Charge transfer with three strictly correlated electrons on 7 sites of a kagome lattice

A finite lattice model has three electrons, at most one per site. Along two unit vectors at 60°, the sites are A (1,0), B (0,1), C (1,1), D (2,1), E (1,2), F (1,3), G (1,4):

   A
  B C D
     E
      F
       G

The gate-screened pair energy 100(1/r − 1/√(r² + 9)) is rounded to w = 68, 29, 22, 13, 10, 6, 5 at squared distances r² = 1, 3, 4, 7, 9, 13, 16. For 0 ≤ x ≤ 0.7 the mean occupations are ρ = A 0.1 + x, B 0.3, C 0.6, D 0.7 − x, E 0.9 − x, F 0.4, G x. A plan is a mixture of configurations (lists of occupied sites) with these means, and V(x) is the least mean repulsion of any plan.

The pair energies are
   B  C  D  E  F  G
A 68 68 29 22 10  5
B    68 22 29 13  6
C       68 68 22 10
D          68 29 13
E             68 22
F                68

Lower bounds. For a potential u on the sites, let c be the least of repulsion minus summed u over the 35 configurations. Averaging over a plan gives V(x) ≥ c + Σ u_i ρ_i(x), a line of slope u_A + u_G − u_D − u_E. Each u below is optimal at the stated x, and a configuration that attains c is in brackets.
1. At x = 0, u = (58, 58, 143, 104, 143, 58, 0) has c = 158 − 344 = −186 (ACE) and Σuρ = 333.7 − 189x, so V ≥ 147.7 − 189x.
2. At x = 0.7, u = (33, 34, 43, 0, 9, 43, 26) has c = 91 − 110 = −19 (ABF) and Σuρ = 64.6 + 50x, so V ≥ 45.6 + 50x.
3. Lines 1 and 2 cross at x ≈ 0.43, where u = (58, 61, 109, 67, 78, 20, 0) has c = 158 − 245 = −87 (ACE) and Σuρ = 214.6 − 87x, so V ≥ 127.6 − 87x.
4. Lines 1 and 3 cross at x ≈ 0.20, where u = (58, 58, 116, 77, 116, 58, 0) has c = 158 − 290 = −132 (ACE) and Σuρ = 274.3 − 135x, so V ≥ 142.3 − 135x.
5. Lines 2 and 3 cross at x ≈ 0.60, where u = (58, 61, 109, 66, 77, 19, 0) has c = 158 − 244 = −86 (ACE) and Σuρ = 212.6 − 85x, so V ≥ 126.6 − 85x.
6. Lines 3 and 4 cross at x ≈ 0.31, where u = (55, 55, 106, 70, 79, 24, 0) has c = 100 − 185 = −85 (ACF) and Σuρ = 215.3 − 94x, so V ≥ 130.3 − 94x.
7. Lines 4 and 6 cross at x ≈ 0.29, where u = (55, 55, 110, 74, 110, 55, 0) has c = 100 − 220 = −120 (ACF) and Σuρ = 260.8 − 129x, so V ≥ 140.8 − 129x.
8. Lines 3 and 6 cross at x ≈ 0.39, where u = (55, 56, 106, 69, 78, 23, 0) has c = 100 − 184 = −84 (ACF) and Σuρ = 213.6 − 92x, so V ≥ 129.6 − 92x.

Upper bounds. At both ends, and wherever the highest line changes, a plan attains it:
x = 0: 0.3 BDE + 0.3 CEF + 0.2 CDE + 0.1 ADE + 0.1 CDF costs 0.3·119 + 0.3·158 + 0.2·204 + 0.1·119 + 0.1·119 = 147.7.
Lines 1 and 4, x = 5.4/54 = 0.1: 0.3 BDE + 0.2 CDF + 0.2 CEF + 0.1 ACE + 0.1 ADE + 0.1 CEG costs 0.3·119 + 0.2·119 + 0.2·158 + 0.1·158 + 0.1·119 + 0.1·100 = 128.8.
Lines 4 and 7, x = 1.5/6 = 0.25: 0.3 BDE + 0.25 ACF + 0.25 CEG + 0.1 CDF + 0.05 ADE + 0.05 AEF costs 0.3·119 + 0.25·100 + 0.25·100 + 0.1·119 + 0.05·119 + 0.05·100 = 108.55.
Lines 7 and 6, x = 10.5/35 = 0.3: 0.3 ACF + 0.3 CEG + 0.2 BDE + 0.1 ADE + 0.1 BDF costs 0.3·100 + 0.3·100 + 0.2·119 + 0.1·119 + 0.1·64 = 102.1.
Lines 6 and 8, x = 0.7/2 = 0.35: 0.35 ACF + 0.25 BDE + 0.2 CEG + 0.1 AEG + 0.05 BDF + 0.05 CDG costs 0.35·100 + 0.25·119 + 0.2·100 + 0.1·49 + 0.05·64 + 0.05·91 = 97.4.
Lines 8 and 3, x = 2/5 = 0.4: 0.4 ACF + 0.2 BDE + 0.2 CEG + 0.1 AEG + 0.1 BDG costs 0.4·100 + 0.2·119 + 0.2·100 + 0.1·49 + 0.1·41 = 92.8.
Lines 3 and 5, x = 1/2 = 0.5: 0.3 ACF + 0.2 AEG + 0.2 BDG + 0.1 ACE + 0.1 BCF + 0.1 CEG costs 0.3·100 + 0.2·49 + 0.2·41 + 0.1·158 + 0.1·103 + 0.1·100 = 84.1.
Lines 5 and 2, x = 81/135 = 0.6: 0.4 ACF + 0.3 AEG + 0.2 BCG + 0.1 BDG costs 0.4·100 + 0.3·49 + 0.2·84 + 0.1·41 = 75.6.
x = 0.7: 0.2 ACF + 0.2 ACG + 0.2 AEG + 0.2 BCG + 0.1 ABF + 0.1 AFG costs 0.2·100 + 0.2·83 + 0.2·49 + 0.2·84 + 0.1·91 + 0.1·83 = 80.6.
Mixing neighbouring plans attains it in between, so V is exact throughout. Its greatest sag below its end-to-end chord is 16.84, and relative to that the largest gap was 139% with 2 lines, 31% with 3, 3.3% with 4 or 5, 1.5% with 6 and 0.42% with 7.

At a kink two potentials are optimal, so their difference stops a combination of counts n from fluctuating:
x | slope | in every optimal plan
0.1 | −189 → −135 | n(CDE) = 2
0.25 | −135 → −129 | n(G) − n(CE) = −1
0.3 | −129 → −94 | 31n(EF) + 4n(CD) = 35
0.35 | −94 → −92 | 2n(B) + n(ACG) = 2
0.4 | −92 → −87 | 5n(B) + 3n(AC) − 2n(D) − 3n(F) = 3
0.5 | −87 → −85 | n(DEF) = 1
0.6 | −85 → 50 | 92n(G) + 90n(F) + 41n(A) + 39n(B) − 2n(E) = 131, and also n(AB) = 1
For any bias b between −85 and 50, V(x) − bx is least at x = 0.6.